How much do the electrons of Md²⁹⁺ repel?

The mendelevium ion Md²⁹⁺ has 72 electrons and a fixed nucleus, with H = Σᵢ(−½∇ᵢ² − 101/rᵢ) + W (continuum, nonrelativistic, atomic units), where W sums 1/rᵢⱼ over 2556 pairs. Bound ⟨W⟩ and ⟨Σ1/rᵢ⟩ in an exact ground state, of energy E.

Bounds are rounded outwards (lower ones down, upper ones up). The gap and percentages come from the printed numbers.

The Hartree–Fock determinant [Xe] 4f¹⁴ 5d⁴ ⁵D gives E ≤ −31686. So for any number t, a lower bound L on H + tW gives, in the ground state, t⟨W⟩ ≥ L − E ≥ L + 31686. Smearing the 72 electrons to Gaussians of width s lowers their repulsion, and their difference from a screening charge (charges q shaped like exp(−r²/a²)) has a positive Coulomb energy. Dropping that square gives Onsager's inequality W ≥ Σᵢu(rᵢ) − D, with u(r) = maxₛ[Σq erf(r/√(a² + s²))/r − 1/(√(2π)s)] and D = ΣΣqq′/√(π(a² + a′²)). That leaves independent electrons, whose lowest levels we add up. At t = 0, (q, a) = (3.2, 0.019), (13.1, 0.068), (32.1, 0.2), (23.4, 0.45) gives D ≤ 9924.48 (the unrounded sum of self-energies near 215, 1007, 2055, 485 and cross terms near 670, 577, 188, 2246, 760, 1721). At a few radii, with one term for each Gaussian and the smeared electron's self-energy last, adding the terms as rounded:

r | best s | u(r) | screened charge 101 − ru
0.01 | 0.011 | 154 + 213 + 181 + 59 − 36 = 571 | 95.3
0.02 | 0.013 | 125 + 208 + 180 + 59 − 31 = 541 | 90.2
0.05 | 0.022 | 63.0 + 177.5 + 176.4 + 58.4 − 18.1 = 457.2 | 78.1
0.1 | 0.034 | 32.0 + 122.8 + 165.1 + 57.6 − 11.7 = 365.8 | 64.4
0.2 | 0.059 | 16.0 + 65.4 + 132.4 + 54.6 − 6.8 = 261.6 | 48.7
0.5 | 0.15 | 6.40 + 26.20 + 63.90 + 40.43 − 2.66 = 134.27 | 33.9
1 | 0.36 | 3.20 + 13.10 + 32.08 + 23.07 − 1.11 = 70.34 | 30.7

Lower bounds on the filled levels of −½∇² − 101/r + u are 1s² −4545.91, 2s² −835.28, 2p⁶ −813.71, 3s² −242.16, 3p⁶ −230.97, 3d¹⁰ −209.52, 4s² −86.88, 4p⁶ −81.42, 4d¹⁰ −71.05, 4f¹⁴ −56.59, 5s² −40.33, 5p⁶ −37.88, 5d⁴ −33.36, so E ≥ −22216.40 − 9924.48 ≥ −32141. That gap, 455 or 1.4% of the upper bound's size, gets divided by t, so t can't be small, while a large t distorts the atom.

The ground state's kinetic energy is |E| (virial theorem), so rescaling it gives the sharper 2|E| − t⟨W⟩ ≤ 2√(|E||L|). As |E| − √(|E||L|) grows with |E| here, 31686 may stand for |E|. The table shows both versions.

t | L | ⟨W⟩, plain | ⟨W⟩, rescaled
−1 | −43253 | ≤ 11567 | ≤ 10669
−0.95 | −42615 | ≤ 11505 | ≤ 10654
−0.7 | −39551 | ≤ 11236 | ≤ 10614
−0.5 | −37255 | ≤ 11138 | ≤ 10688
−0.3 | −35100 | ≤ 11380 | ≤ 11089
−0.2 | −34076 | ≤ 11950 | ≤ 11733
−0.1 | −33090 | ≤ 14040 | ≤ 13888
0.1 | −31232 | ≥ 4540 | ≥ 4556
0.2 | −30363 | ≥ 6615 | ≥ 6685
0.3 | −29536 | ≥ 7166 | ≥ 7292
0.5 | −28036 | ≥ 7300 | ≥ 7523
0.7 | −26822 | ≥ 6948 | ≥ 7237
1 | −25383 | ≥ 6303 | ≥ 6652

At t = −0.7, with u and D multiplied by 0.3, (q, a) = (3, 0.018), (11, 0.059), (33.2, 0.15), (24.7, 0.31) gives 0.3D ≤ 3769.84 (the unrounded sum of self-energies near 59.8, 245, 879, 236 and cross terms near 181, 223, 80.8, 767, 291, 806) and, per electron, the lower bounds 1s² −4908.60, 2s² −1121.47, 2p⁶ −1113.99, 3s² −452.91, 3p⁶ −448.53, 3d¹⁰ −440.27, 4s² −237.34, 4p⁶ −234.83, 4d¹⁰ −230.12, 4f¹⁴ −223.67, 5s² −145.49, 5p⁶ −144.06, 5d⁴ −141.43, so H + tW ≥ −35781.08 − 3769.84 ≥ −39551. Hence ⟨W⟩ ≤ 2(31686 − √(31686 × 39551))/(−0.7) ≤ 10614.

At t = 0.5, with u and D multiplied by 1.5, (q, a) = (4.3, 0.023), (16.4, 0.088), (31.3, 0.29), (16.3, 0.89) gives 1.5D ≤ 11034.19 (the unrounded sum of self-energies near 481, 1829, 2022, 179 and cross terms near 1312, 783, 133, 2867, 506, 923) and, per electron, the lower bounds 1s² −4378.55, 2s² −711.67, 2p⁶ −682.10, 3s² −158.85, 3p⁶ −144.83, 3d¹⁰ −118.09, 4s² −29.96, 4p⁶ −24.21, 4d¹⁰ −13.71, 5s² −2.83, 5p⁶ −1.25, 4f¹⁴ −0.35, 2 at the edge of the continuum −0.01, 6s² −0.01, so H + tW ≥ −17001.00 − 11034.19 ≥ −28036. Hence ⟨W⟩ ≥ 2(31686 − √(31686 × 28036))/0.5 ≥ 7523.

So 7523 ≤ ⟨W⟩ ≤ 10614, around the determinant's 9603. The width is 32% of that value and 6.8 times the energy gap, and rescaling removed 19% of the plain interval. The virial theorem also gives 101⟨Σ1/rᵢ⟩ = ⟨W⟩ + 2|E|, so ⟨Σ1/rᵢ⟩ is between (7523 + 63372)/101 ≥ 701 and (10614 + 64282)/101 ≤ 742. The determinant has 2 × 100.4 + 2 × 23.9 + 6 × 24.0 + 2 × 9.5 + 6 × 9.5 + 10 × 9.4 + 2 × 4.4 + 6 × 4.4 + 10 × 4.2 + 14 × 4.0 + 2 × 2.3 + 6 × 2.2 + 4 × 2.1 ≈ 722, subshell by subshell. The ratio of repulsion to nuclear attraction, ⟨W⟩/(⟨W⟩ + 2|E|), lies between 0.104 and 0.144.